23 particles with the Coulomb repulsion 1/r in a periodic 3D cell

23 identical classical particles lie in a periodic cell of volume 23, which is a 2 : 2 : 1 box. They and their images interact by v(r) = 1/r, in a uniform neutralizing background. Enclose e₀, the least value of the energy per particle e.

Bounds are rounded outwards (lower ones down, upper ones up). Gaps come from the printed bounds.

The edges are 3.583, 3.583, 1.792, and the wave exp(2πik·x) with indices (n₁ n₂ n₃) has k² = q/12.838, where q = n₁² + n₂² + 4n₃². Take Ewald's split v = s + w with s = erfc(√π r)/r, and let a hat denote the Fourier transform. Then e = b + ½ Σ s(r) + ½ Σ m ŵ(k). The first sum is over a particle's partners and images, averaged over particles, and the second over k ≠ 0, with m = |Σ exp(2πik·x)|²/529. The constant is b = [−ŝ(0) − w(0)]/2 = −1.5. Both sums are nonnegative, and a particle's own images give 3.96×10⁻⁶, so e₀ ≥ −1.5000.

A Bravais lattice fits if its reciprocal basis has integer indices with determinant ±23. The best found are:
basis | q | first three r (partners) | ½ Σ s | ½ Σ m ŵ | e, at most
(3 −2 0) (1 3 −1) (3 2 1) | 13, 14, 17 | 1.025 (2), 1.09 (2), 1.126 (2) | 0.02894 | 0.03295 | −1.4381
(0 3 1) (1 −3 1) (4 −1 0) | 13, 14, 17 | 0.976 (2), 1.071 (2), 1.134 (2) | 0.03162 | 0.03463 | −1.4337
(2 2 1) (3 1 −1) (3 −2 1) | 12, 14, 17 | 0.96 (2), 1.01 (2), 1.179 (2) | 0.0351 | 0.0384 | −1.4265
(2 2 −1) (2 −3 0) (1 0 2) | 12, 13, 17 | 0.96 (2), 1.01 (2), 1.147 (2) | 0.0361 | 0.0404 | −1.4235
None of 304 numerical descents beats the first.

Following Delsarte and Yudin, move a function g(x) = Σ g_k cos(2πk·x)/23 from the first sum to the second. Both stay nonnegative if g lies below s summed over images and g_k ≥ −ŵ(k), and the bound rises by [g₀ − g(0)]/2. Linear programs find g, and Taylor bounds on boxes prove the inequality. Gaps are relative to the 0.0619 between b and the upper bound. Unused waves have g_k = 0, so their ½ Σ m ŵ is dropped, which is listed for the best trial on the same scale. The relaxed (dual) optimum can give an unused wave an impossible m ≤ −0.002, and the first with k² < 5.5 is named.
q up to | waves | lower bound | gap | dropped | violated | seconds
4 | 14 | −1.4965 | 94% | 53% | m(1 0 1) = −0.32 | 0.2
9 | 70 | −1.4790 | 66% | 53% | m(3 1 0) = −0.27 | 0.3
14 | 118 | −1.4714 | 54% | 17% | m(1 0 2) = −0.058 | 0.5
30 | 364 | −1.4461 | 13% | under 0.1% | m(4 1 2) = −0.034 | 0.8
46 | 686 | −1.4452 | 11% | under 0.1% | m(5 5 1) = −0.028 | 2.3
62 | 1030 | −1.4452 | 11% | under 0.1% | m(5 2 3) = −0.047 | 2.5
So −1.4452 ≤ e₀ ≤ −1.4381.

Some waves of the best certificate, with m averaged over those related by symmetry (uncertified; 0 means zero within the solvers' tolerance):
indices | number | q | k | ŵ | ŵ + g_k | m, relaxed | m, trial
(1 0 0) | 4 | 1 | 0.279 | 3.20 | 3.21 | 0 | 0
(1 1 0) | 4 | 2 | 0.395 | 1.25 | 1.25 | 0 | 0
(0 0 1) | 2 | 4 | 0.558 | 0.384 | 0.367 | 0 | 0
(2 1 1) | 16 | 9 | 0.837 | 0.0502 | 0.0297 | 0 | 0
(3 0 0) | 4 | 9 | 0.837 | 0.0502 | 0.0320 | 0 | 0
(3 1 0) | 8 | 10 | 0.883 | 0.0354 | 0.0188 | 0 | 0
(2 2 1) | 8 | 12 | 0.967 | 0.0181 | 0.0041 | 0 | 0
(3 0 1) | 8 | 13 | 1.006 | 0.0131 | 0.0013 | 0 | 0
(3 2 0) | 8 | 13 | 1.006 | 0.0131 | 0.0022 | 0 | 0.25
(3 1 1) | 16 | 14 | 1.044 | 0.00949 | 0 | 0.12 | 0.13
(0 0 2) | 2 | 16 | 1.116 | 0.00509 | 0 | 0.50 | 0
(4 0 0) | 4 | 16 | 1.116 | 0.00509 | 0 | 0.25 | 0
(1 0 2) | 8 | 17 | 1.151 | 0.00375 | 0.00018 | 0 | 0
(3 2 1) | 16 | 17 | 1.151 | 0.00375 | 0 | 0.34 | 0.13
(4 1 0) | 8 | 17 | 1.151 | 0.00375 | 0 | 0.083 | 0
(1 1 2) | 8 | 18 | 1.184 | 0.00277 | 0 | 0.12 | 0.25
(3 3 0) | 4 | 18 | 1.184 | 0.00277 | 0 | 0.12 | 0
(2 0 2) | 8 | 20 | 1.248 | 0.00153 | 9.0×10⁻⁵ | 0 | 0
(4 0 1) | 8 | 20 | 1.248 | 0.00153 | 0 | 0.15 | 0.25
(4 2 0) | 8 | 20 | 1.248 | 0.00153 | 0.00040 | 0 | 0
Over all waves, and from unrounded values, the trial's ½ Σ (ŵ + g_k) m is 60% of the gap, with 31% from (3 2 0), and its pairs' s − g is the rest.

The infinite bcc crystal has e = −1.4442. That lies within the enclosure, so no frustration is proved.